Classical Heisenberg spins on the triangular tube, with J₁ and J₁′

The infinite triangular tube has sites (0,0,0), (0,1,0), (0,0,1), repeated with period (1,0,0), with metric R² = x² + y² + yz + z². Each site has a classical unit vector S in three dimensions, and H = Σ J Sᵢ·Sⱼ, counting each pair once, with couplings labelled by symmetry class.

class | R² | example | pairs per site
1 | 1 | (0,0,0) to (0,1,0) | 1
1′ | 1 | (0,0,0) to (1,0,0) | 1

Bound the ground-state energy per site, E₀, for (J₁, J₁′) = (1, −1), (8, 5), (5, −1) and (2, 1).

The Luttinger–Tisza method relaxes |S| = 1 on every site to ⟨|S|²⟩ = 1 on average. The energy is then a quadratic form in Fourier modes, so E₀ ≥ min λ(k), where λ is the lowest eigenvalue of Λ = ½ Σ J e^(ik·r), summed over the separations r from one sublattice to another. Here k·r = ux, and the sublattices are those of (0,0,0), (0,0,1) and (0,1,0). The nonzero upper entries are
Λ₁₁ = Λ₂₂ = Λ₃₃ = J₁′ cos u
Λ₁₂ = Λ₁₃ = Λ₂₃ = (1/2)J₁

Symmetric points of the zone, with some exact eigenvalues, are:
k₁ = 0°: (2J₁′ − J₁)/2 (×2), J₁ + J₁′
k₂ = 180°: (−J₁ − 2J₁′)/2 (×2), J₁ − J₁′

For (1, −1), in terms of each class's mean C = ⟨Sᵢ·Sⱼ⟩, the energy per site is E = C₁ − C₁′ ≥ −2. A squared sum of the spins a, b, c, … of a cluster is never negative, and averaging it over the cluster's symmetry images constrains these means. Brackets give the classes of its pairs.
On the equilateral triangle a (0,0,0), b (0,1,0), c (0,0,1) [all pairs in class 1], ⟨|a + b + c|²⟩ = 3 + 6C₁, so L₁ = 1 + 2C₁ ≥ 0. So E + 3/2 = (1/2)L₁ + (1 − C₁′) ≥ 0.
In floating point, λ = −3/2, 1/2 at the symmetric points. The least found is −3/2, at k₁.
Coplanar spins at azimuth k·r + φ on the site at r (one φ for each sublattice), with k = 0°, φ = (0°, −120°, 120°), all at polar angle 90° (as whenever none is given), have C = (−1/2, 1) and E = −3/2. So E₀ = −3/2. Relative to the size of the upper bound, the gaps were 33% (bonds) and 0 (squares). The lower bound used only ⟨|S|²⟩ = 1, so it holds for every mode. The uniform mode has eigenvalue 0, so at magnetization M, E ≥ −3/2 + (3/2)M², and a field h ≥ 3, which adds −hM, saturates the spins.

For (8, 5), E = 8C₁ + 5C₁′ ≥ −13. Better, E + 9 = 4L₁ + 5(1 + C₁′) ≥ 0.
Here λ = 1, −9 at the symmetric points. The least found is −9, at k₂.
Coplanar spins with k = 180°, φ = (0°, −120°, 120°) have C = (−1/2, −1) and E = −9. So E₀ = −9. The gaps were 44% (bonds) and 0 (squares).

For (5, −1), E = 5C₁ − C₁′ ≥ −6. Better, E + 7/2 = (5/2)L₁ + (1 − C₁′) ≥ 0.
Here λ = −7/2, −3/2 at the symmetric points. The least found is −7/2, at k₁.
Coplanar spins with k = 0°, φ = (0°, 120°, −120°) have C = (−1/2, 1) and E = −7/2. So E₀ = −7/2. The gaps were 71% (bonds) and 0 (squares).

For (2, 1), E = 2C₁ + C₁′ ≥ −3. Better, E + 2 = L₁ + (1 + C₁′) ≥ 0.
Here λ = 0, −2 at the symmetric points. The least found is −2, at k₂.
Coplanar spins with k = 180°, φ = (0°, −120°, 120°) have C = (−1/2, −1) and E = −2. So E₀ = −2. The gaps were 50% (bonds) and 0 (squares).